Is Seidl's plan optimal for three particles with a Lorentzian repulsion?

On a continuous line, the unit cells from x = 0 to 11 have constant densities ρ = A 0.9, B 0.55, C 0.4, D 0.25, E 0.2, F 0.15, G 0.15, H 0.1, J 0.1, K 0.1, L 0.1. Pairs at distance d repel with w = 64/(d² + 64). V is the least mean repulsion of any plan, a joint distribution of the 3 positions with density ρ.

Bounds on V are rounded outwards (lower ones down, upper ones up), and percentages come from the printed numbers. Numbers after “at least” are rounded down, and those after “within” up, as is the constant κ.

With ∫xρ = 9.45 and ∫x²ρ = 55.100, the mean d² of a pair is at most (55.100 − 89.303/3) ≈ 25.33, which would need a fixed centre of mass. As w is falling and convex in d², V ≥ 2.149.

The running totals of ρ are 0.9, 1.45, 1.85, 2.1, 2.3, 2.45, 2.6, 2.7, 2.8, 2.9, 3. Seidl's plan puts particles where they reach t, t + 1 and t + 2, for t uniform in (0, 1), moving linearly through
t | positions | repulsion, at the unrounded positions
0 | 0, 1.18, 3.6 | 2.727
0.1 | 0.11, 1.36, 4 | 2.687
0.3 | 0.33, 1.73, 5 | 2.573
0.45 | 0.5, 2, 6 | 2.445
0.6 | 0.67, 2.38, 7 | 2.321
0.7 | 0.78, 2.63, 8 | 2.189
0.8 | 0.89, 2.88, 9 | 2.065
0.85 | 0.94, 3, 9.5 | 2.007
0.9 | 1, 3.2, 10 | 1.952
1 | 1.18, 3.6, 11 | 1.854
Integrating over t gives V ≤ 2.3597435. The plan would be optimal if w were convex in d, but w is concave below d ≈ 4.62. The tangent at d = 8 stays under w down to 0, and using it on that stretch makes w convex and gives V ≥ 2.2358180. The two differ because neighbours come within 1.19.

A plan on cell centres becomes a continuous one, with the same distances, when all particles slide together across their cells. This one gives V ≤ 2.3499:
probability | cells | d | repulsion, rounded
0.1 | ABF | 1, 5, 4 | 0.9846 + 0.7191 + 0.8000 = 2.5037
0.15 | ABG | 1, 6, 5 | 0.9846 + 0.6400 + 0.7191 = 2.3437
0.1 | ABH | 1, 7, 6 | 0.9846 + 0.5664 + 0.6400 = 2.1910
0.15 | ACE | 2, 4, 2 | 0.9412 + 0.8000 + 0.9412 = 2.6824
0.05 | ACF | 2, 5, 3 | 0.9412 + 0.7191 + 0.8767 = 2.5370
0.1 | ACJ | 2, 8, 6 | 0.9412 + 0.5000 + 0.6400 = 2.0812
0.1 | ACL | 2, 10, 8 | 0.9412 + 0.3902 + 0.5000 = 1.8314
0.1 | ADD | 3, 3, 0 | 0.8767 + 0.8767 + 1.0000 = 2.7534
0.05 | ADE | 3, 4, 1 | 0.8767 + 0.8000 + 0.9846 = 2.6613
0.1 | BBK | 0, 8, 8 | 1.0000 + 0.5000 + 0.5000 = 2.0000

For a lower bound, take any plan and round each coordinate up or down at random, independently and without bias, to a mesh of spacing h. That adds a variance of h²/6 on average, so if w″ ≤ κ the repulsion rises by at most κh²/6 for each pair, or κh²/2 in all. Here w″ peaks at d² = 64, and κ = 0.00782 suffices. Whatever the plan, each cell's weight goes equally to its ends, giving node occupations m. So for any potential u on the nodes, the rounded plan costs at least the mesh bound, Σmu + min(repulsion − Σu), minimized over all their configurations. For h = 1, with an optimal u rounded:
x = 0, 1, 2, 3, 4, 5, 6, 7, 8, 9, 10, 11: m = 0.45, 0.725, 0.475, 0.325, 0.225, 0.175, 0.15, 0.125, 0.1, 0.1, 0.1, 0.05; u = 0.8427, 0.9634, 1.0272, 1.0272, 0.9658, 0.8415, 0.6857, 0.5275, 0.3747, 0.2347, 0.1098, 0
Rounded down, Σmu is 2.50472 and the minimum is −0.17443, with particles at 0, 2 and 6.

Finer meshes, with upper bounds from sliding plans across cells of side h (the best of which stands for V in gap/V), give
h | nodes | mesh bound | κh²/2, rounded up | V ≥ | V ≤ | gap/V | time
1 | 12 | 2.3302 | 0.0040 | 2.3262 | 2.3499 | 1.0% | 0.01 s
1/2 | 23 | 2.3379 | 0.0010 | 2.3369 | 2.3424 | 0.24% | 0.01 s
1/4 | 45 | 2.33959 | 0.00025 | 2.33934 | 2.34075 | 0.060% | 0.03 s
1/8 | 89 | 2.34005 | 0.00007 | 2.33998 | 2.34033 | 0.015% | 0.08 s
1/16 | 177 | 2.340161 | 0.000016 | 2.340145 | 2.340230 | 0.0036% | 0.5 s
1/32 | 353 | 2.3401880 | 0.0000039 | 2.3401841 | 2.3402051 | 0.00090% | 3 s

In the finest mesh plan, particles can coincide, and the centre of mass has variance 0.50, against 1.1 in Seidl's. A particle's mean distance to its nearest neighbour, by its cell, is (uncertified)
cell | A | B | C | D | E | F | G | H | J | K | L
Seidl's plan | 1.58 | 1.52 | 1.78 | 2.36 | 2.95 | 3.64 | 4.31 | 5.00 | 5.75 | 6.48 | 7.10
mesh plan | 1.81 | 0.71 | 1.73 | 0.53 | 1.61 | 3.35 | 4.87 | 6.21 | 6.95 | 7.47 | 8.10

The best of these bounds are 2.3401841 ≤ V ≤ 2.3402051, so Seidl's plan is too high by at least 0.83%. Changing the range in w = s/(d² + s), and taking the better of the mesh h = 1/16 and the bounds from Seidl's plan:
s | V ≥ | V ≤ | Seidl's plan | which is
6.25 | 1.1470701 | 1.1473904 | 1.1479190 | too high by at least 0.046%
25 | 1.89746 | 1.89763 | 1.90394 | too high by at least 0.33%
169 | 2.6678 | 2.6680 | 2.6874 | too high by at least 0.72%
576 | 2.8823 | 2.8824 | 2.8936 | too high by at least 0.38%